A wire network of nine cells at flux 1/10 per square

· · 1 2 ·
· · 3 4 ·
· 5 5 6 7
8 9 6 6 ·

Equal digits mark the unit squares of one cell, and thin wires follow the cells' outlines. With f = 1/10 flux quanta per square, bound the lowest eigenvalue λ of (−i d/ds − a)², where a is the vector potential along a wire and junctions are Kirchhoff. In a superconductor, λ sets the Little–Parks shift of Tc.

Bounds are rounded outwards (lower ones down, upper ones up). Percentages come from the printed bounds.

From the picture's lower left corner, the junctions are at A(3, 4), B(2, 3), C(3, 3), D(4, 3), E(2, 2), F(3, 2), G(4, 2), H(1, 1), I(2, 1), J(4, 1), K(1, 0), L(2, 0). A ring of length P whose flux is δ from an integer costs at least (2πδ/P)². Share out each wire's kinetic energy among rings:

cells enclosed | wires | P | flux | level | share | share×level ≥
1 | AB AC BC | 4 | 1/10 | π²/400 | 1/10 | 0.0024
2 | AC AD CD | 4 | 1/10 | π²/400 | 1/10 | 0.0024
7 | GJ GJ′ | 4 | 1/10 | π²/400 | 1/2 | 0.0123
8 | HK HK′ | 4 | 1/10 | π²/400 | 1/2 | 0.0123
1, 2 | AB AD BC CD | 6 | 1/5 | π²/225 | 1/2 | 0.0219
1, 3 | AB AC BE CF EF | 6 | 1/5 | π²/225 | 1/5 | 0.0087
2, 4 | AC AD CF DG FG | 6 | 1/5 | π²/225 | 1/10 | 0.0043
5, 6 | EF EH FG GJ HI IL JL | 10 | 1/2 | π²/100 | 1/10 | 0.0098
8, 9 | HI HK′ IL KL | 6 | 1/5 | π²/225 | 1/10 | 0.0043
1, 3, 4 | AB AC BE CD DG EF FG | 8 | 3/10 | 9π²/1600 | 1/5 | 0.0111
2, 3, 4 | AC AD BC BE DG EF FG | 8 | 3/10 | 9π²/1600 | 1/10 | 0.0055
2, 4, 6 | AC AD CF DG FI GJ IL JL | 12 | 1/2 | π²/144 | 1/10 | 0.0068
4, 6, 7 | CD CF DG FI GJ′ IL JL | 12 | 1/2 | π²/144 | 1/10 | 0.0068
4, 6, 9 | CD CF DG FI GJ HI HK JL KL | 12 | 1/2 | π²/144 | 1/10 | 0.0068
5, 6, 7 | EF EH FG GJ′ HI IL JL | 12 | 3/5 | π²/225 | 1/10 | 0.0043
5, 6, 9 | EF EH FG GJ HK JL KL | 10 | 3/5 | 4π²/625 | 1/10 | 0.0063
5, 8, 9 | EF EH FI HK′ IL KL | 10 | 2/5 | 4π²/625 | 1/10 | 0.0063
6, 7, 9 | FG FI GJ′ HI HK JL KL | 12 | 1/2 | π²/144 | 3/10 | 0.0205
2, 4, 5, 6 | AC AD CF DG EF EH GJ HI IL JL | 14 | 7/10 | 9π²/4900 | 1/10 | 0.0018
3, 5, 8, 9 | BC BE CF EH FI HK′ IL KL | 12 | 1/2 | π²/144 | 3/10 | 0.0205

No wire's shares may exceed 1 in all, and each wire collects share×level from every ring through it. The phase θ is for later.

wire | cells beside it | ℓ | θ = 2πf∫x dy | share used | cost per probability
AB | 1 | 2 | −2π/5 | 1 | 0.0024 + 0.0219 + 0.0087 + 0.0111 = 0.0441
AC | 1, 2 | 1 | −3π/5 | 1 | 0.0024 + 0.0024 + 0.0087 + 0.0043 + 0.0111 + 0.0055 + 0.0068 + 0.0018 = 0.0430
AD | 2 | 2 | −4π/5 | 1 | 0.0024 + 0.0219 + 0.0043 + 0.0055 + 0.0068 + 0.0018 = 0.0427
BC | 1, 3 | 1 | 0 | 1 | 0.0024 + 0.0219 + 0.0055 + 0.0205 = 0.0503
BE | 3 | 1 | −2π/5 | 4/5 | 0.0087 + 0.0111 + 0.0055 + 0.0205 = 0.0458
CD | 2, 4 | 1 | 0 | 1 | 0.0024 + 0.0219 + 0.0111 + 0.0068 + 0.0068 = 0.0490
CF | 3, 4 | 1 | −3π/5 | 1 | 0.0087 + 0.0043 + 0.0068 + 0.0068 + 0.0068 + 0.0018 + 0.0205 = 0.0557
DG | 4 | 1 | −4π/5 | 4/5 | 0.0043 + 0.0111 + 0.0055 + 0.0068 + 0.0068 + 0.0068 + 0.0018 = 0.0431
EF | 3, 5 | 1 | 0 | 1 | 0.0087 + 0.0098 + 0.0111 + 0.0055 + 0.0043 + 0.0063 + 0.0063 + 0.0018 = 0.0538
EH | 5 | 2 | −π/5 | 4/5 | 0.0098 + 0.0043 + 0.0063 + 0.0063 + 0.0018 + 0.0205 = 0.0490
FG | 4, 6 | 1 | 0 | 1 | 0.0043 + 0.0098 + 0.0111 + 0.0055 + 0.0043 + 0.0063 + 0.0205 = 0.0618
FI | 5, 6 | 2 | −3π/5 | 1 | 0.0068 + 0.0068 + 0.0068 + 0.0063 + 0.0205 + 0.0205 = 0.0677
GJ | 6, 7 | 1 | −4π/5 | 1 | 0.0123 + 0.0098 + 0.0068 + 0.0068 + 0.0063 + 0.0018 = 0.0438
GJ′ | 7 | 3 | −π | 1 | 0.0123 + 0.0068 + 0.0043 + 0.0205 = 0.0439
HI | 5, 9 | 1 | 0 | 4/5 | 0.0098 + 0.0043 + 0.0068 + 0.0043 + 0.0205 + 0.0018 = 0.0475
HK | 8, 9 | 1 | −π/5 | 1 | 0.0123 + 0.0068 + 0.0063 + 0.0205 = 0.0459
HK′ | 8 | 3 | 0 | 1 | 0.0123 + 0.0043 + 0.0063 + 0.0205 = 0.0434
IL | 6, 9 | 1 | −2π/5 | 1 | 0.0098 + 0.0043 + 0.0068 + 0.0068 + 0.0043 + 0.0063 + 0.0018 + 0.0205 = 0.0606
JL | 6 | 3 | −4π/5 | 1 | 0.0098 + 0.0068 + 0.0068 + 0.0068 + 0.0043 + 0.0063 + 0.0205 + 0.0018 = 0.0631
KL | 9 | 1 | 0 | 1 | 0.0043 + 0.0068 + 0.0063 + 0.0063 + 0.0205 + 0.0205 = 0.0647

The cheapest wire bounds the whole, so λ ≥ 0.0427, set by AD. From above, London's trial state has constant modulus. If its phase winds (0, 0, 0, 0, 0, 1, 0, 0, 0) times around the cells, its loop currents 2πj obey Kirchhoff's equations, with lengths as resistances and winding − flux as the source:

4j₁ − j₂ − j₃ = −1/10
−j₁ + 4j₂ − j₄ = −1/10
−j₁ + 4j₃ − j₄ − j₅ = −1/10
−j₂ − j₃ + 4j₄ − j₆ = −1/10
−j₃ + 6j₅ − 2j₆ − j₉ = −1/5
−j₄ − 2j₅ + 8j₆ − j₇ − j₉ = 1 − 3/10
−j₆ + 4j₇ = −1/10
4j₈ − j₉ = −1/10
−j₅ − j₆ − j₈ + 4j₉ = −1/10

Thus j ≈ (−0.04844, −0.04447, −0.04928, −0.02944, −0.01926, 0.07598, −0.00601, −0.02955, −0.01821), and Σj×(right side) ≈ 0.07958. Times 4π², over the total length 30, this gives λ ≤ 0.1048. The windings (0, 0, 0, 0, 0, 0, 0, 0, 0) give the next-lowest value, 0.1178.

Solving on each wire gives an exact count. The levels below k² number Σ⌊kℓ/π⌋ plus the negative pivots of the Hermitian matrix with diagonal Σ cot kℓ and off-diagonals −Σexp(iθ)/sin kℓ.

Here every kℓ is below π, so only the pivots count.

k | pivots, A to L | count
0.3016 | 6.12, 7.37, 8.62, 5.14, 5.67, 6.10, 5.02, 7.63, 5.50, 0.445, 2.32, 0.015 | 0
0.3017 | 6.12, 7.37, 8.62, 5.13, 5.67, 6.10, 5.02, 7.62, 5.50, 0.442, 2.31, −6.4×10⁻⁵ | 1

The count gives 0.090962 ≤ λ ≤ 0.091023. The rings reach 47% of that upper bound, and London's exceeds it by 15%.

The three methods at this and other fields:

flux f | rings' bound, best shares | λ | London's bound | windings
1/20 | 0.0156 | 0.0288 to 0.0289 | 0.0295 | (0, 0, 0, 0, 0, 0, 0, 0, 0)
1/10 | 0.0448 | 0.090962 to 0.091023 | 0.105 | (0, 0, 0, 0, 0, 1, 0, 0, 0)
1/5 | 0.0674 | 0.164 to 0.165 | 0.229 | (0, 0, 0, 0, 1, 1, 0, 0, 0)
3/10 | 0.0788 | 0.220 to 0.221 | 0.345 | (0, 1, 0, 0, 1, 1, 0, 0, 0)
2/5 | 0.0631 | 0.284 to 0.285 | 0.449 | (1, 0, 0, 1, 1, 1, 0, 1, 0)
1/2 | 0.117 | 0.301 to 0.302 | 0.441 | (0, 1, 1, 0, 1, 2, 0, 1, 0)